Twisting H₆⁵⁺

In shape I: Nuclei 1–3 (charge 1) are at height z = 1.12, 1.68 from the z axis, at azimuths 0°, 120° and 240°; nuclei 4–6 (charge 1) are at height z = −1.12, 1.68 from the z axis, at azimuths 0°, 120° and 240°. They are held fixed. The last azimuths are increased by 20° in II, 40° in III and 60° in IV. An electron in ℝ³ has H = −½Δ − Σ Zᵢ/rᵢ in atomic units, Zᵢ being the 6 charges and rᵢ its distances to them. How do I, II, III and IV rank by the ground energy E, and by E + U with the nuclear repulsion U?

Bounds are rounded outwards (lower ones down, upper ones up). Differences and the percentage come from the printed bounds.

First, each one's point group, its repulsion, and the upper bound from an atomic orbital exp(−Zᵢrᵢ) on the best site:
I (D₃h): U = 3/2.24 + 6/√8.4672 + 6/√13.4848 is in [5.035164, 5.035165]. Site 1 feels the potential 1/2.24 + 2/2.91 + 2/3.67 ≈ 1.68, and gives E ≤ −2.15.
II (D₃): U = 3/2.314740 + 6/√8.4672 + 3/3.412127 + 3/3.871249 is in [5.012167, 5.012168]. Site 1 feels the potential 1/2.31 + 2/2.91 + 1/3.41 + 1/3.87 ≈ 1.67, and gives E ≤ −2.14.
III (D₃): U = 3/2.517585 + 6/√8.4672 + 3/3.111622 + 3/3.995845 is in [4.968490, 4.968491]. Site 1 feels the potential 1/2.52 + 2/2.91 + 1/3.11 + 1/3.996 ≈ 1.66, and gives E ≤ −2.13.
IV (D₃d): U = 6/2.8 + 6/√8.4672 + 3/√16.3072 is in [4.947724, 4.947725]. Site 1 feels the potential 2/2.8 + 2/2.91 + 1/4.04 ≈ 1.65, and gives E ≤ −2.13.

By Lieb's monotonicity theorem, E can't fall if none of the 15 distances shrinks. No matching of equal nuclei does that for any two of I, II, III and IV.

Write E = −k²/2. Relative to −½Δ + k²/2, each k/rᵢ has the eigenvalue 1/n on the nth shell of Sturmians (hydrogen orbitals with exponent k) about its site. Raising these to 1/(N+1) past shell N can only strengthen the attraction, and dropping them only weaken it, so finite matrices enclose E (Birman–Schwinger). The table has these enclosures, and how many of the 6 pairs they order.
N | I | II | III | IV | by E | by E+U | time
2 | [−3.62, −1.49] | [−3.61, −1.48] | [−3.60, −1.47] | [−3.60, −1.47] | 0 | 0 | 30 ms
4 | [−2.62, −2.38] | [−2.61, −2.38] | [−2.60, −2.38] | [−2.60, −2.38] | 0 | 0 | 20 ms
6 | [−2.561, −2.520] | [−2.557, −2.517] | [−2.550, −2.510] | [−2.546, −2.507] | 0 | 3 | 40 ms
8 | [−2.552, −2.534] | [−2.548, −2.530] | [−2.540, −2.523] | [−2.537, −2.519] | 0 | 5 | 0.1 s
12 | [−2.5471, −2.5420] | [−2.5433, −2.5383] | [−2.5359, −2.5312] | [−2.5323, −2.5278] | 4 | 6 | 0.7 s

N = 12 leaves open I/II, III/IV in E. The ground state is invariant under its point group, and the same shells give a floor ρ under the second invariant level. So an invariant Gaussian trial function with variance σ² has Temple's E ≥ ⟨H⟩ − σ²/(ρ − ⟨H⟩).
I: 82 functions (3.5 s) give E ≤ ⟨H⟩ ≤ −2.5451213 and σ² ≤ 6.82×10⁻⁵; with ρ = −1.51, E(I) ≥ −2.5451213 − 6.82×10⁻⁵/1.0351213 ≥ −2.545188.
II: 113 functions (4.2 s) give E ≤ ⟨H⟩ ≤ −2.5413087 and σ² ≤ 3.53×10⁻⁵; with ρ = −1.51, E(II) ≥ −2.5413087 − 3.53×10⁻⁵/1.0313087 ≥ −2.541343.
III: 113 functions (4.2 s) give E ≤ ⟨H⟩ ≤ −2.5339891 and σ² ≤ 2.42×10⁻⁵; with ρ = −1.5, E(III) ≥ −2.5339891 − 2.42×10⁻⁵/1.0339891 ≥ −2.534013.
IV: 82 functions (3.5 s) give E ≤ ⟨H⟩ ≤ −2.5304773 and σ² ≤ 2.48×10⁻⁵; with ρ = −1.5, E(IV) ≥ −2.5304773 − 2.48×10⁻⁵/1.0304773 ≥ −2.530502.

With the best bounds above, the differences in E are II − I in [0.00377, 0.00388], III − II in [0.007295, 0.007354] and IV − III in [0.003487, 0.003536]. So I < II < III < IV. The widest enclosure is 0.46% of the least difference between I and IV, 0.0146193. The differences in E + U are III − IV in [0.017229, 0.017280], II − III in [0.036322, 0.036383] and I − II in [0.01911, 0.01922]. So IV < III < II < I.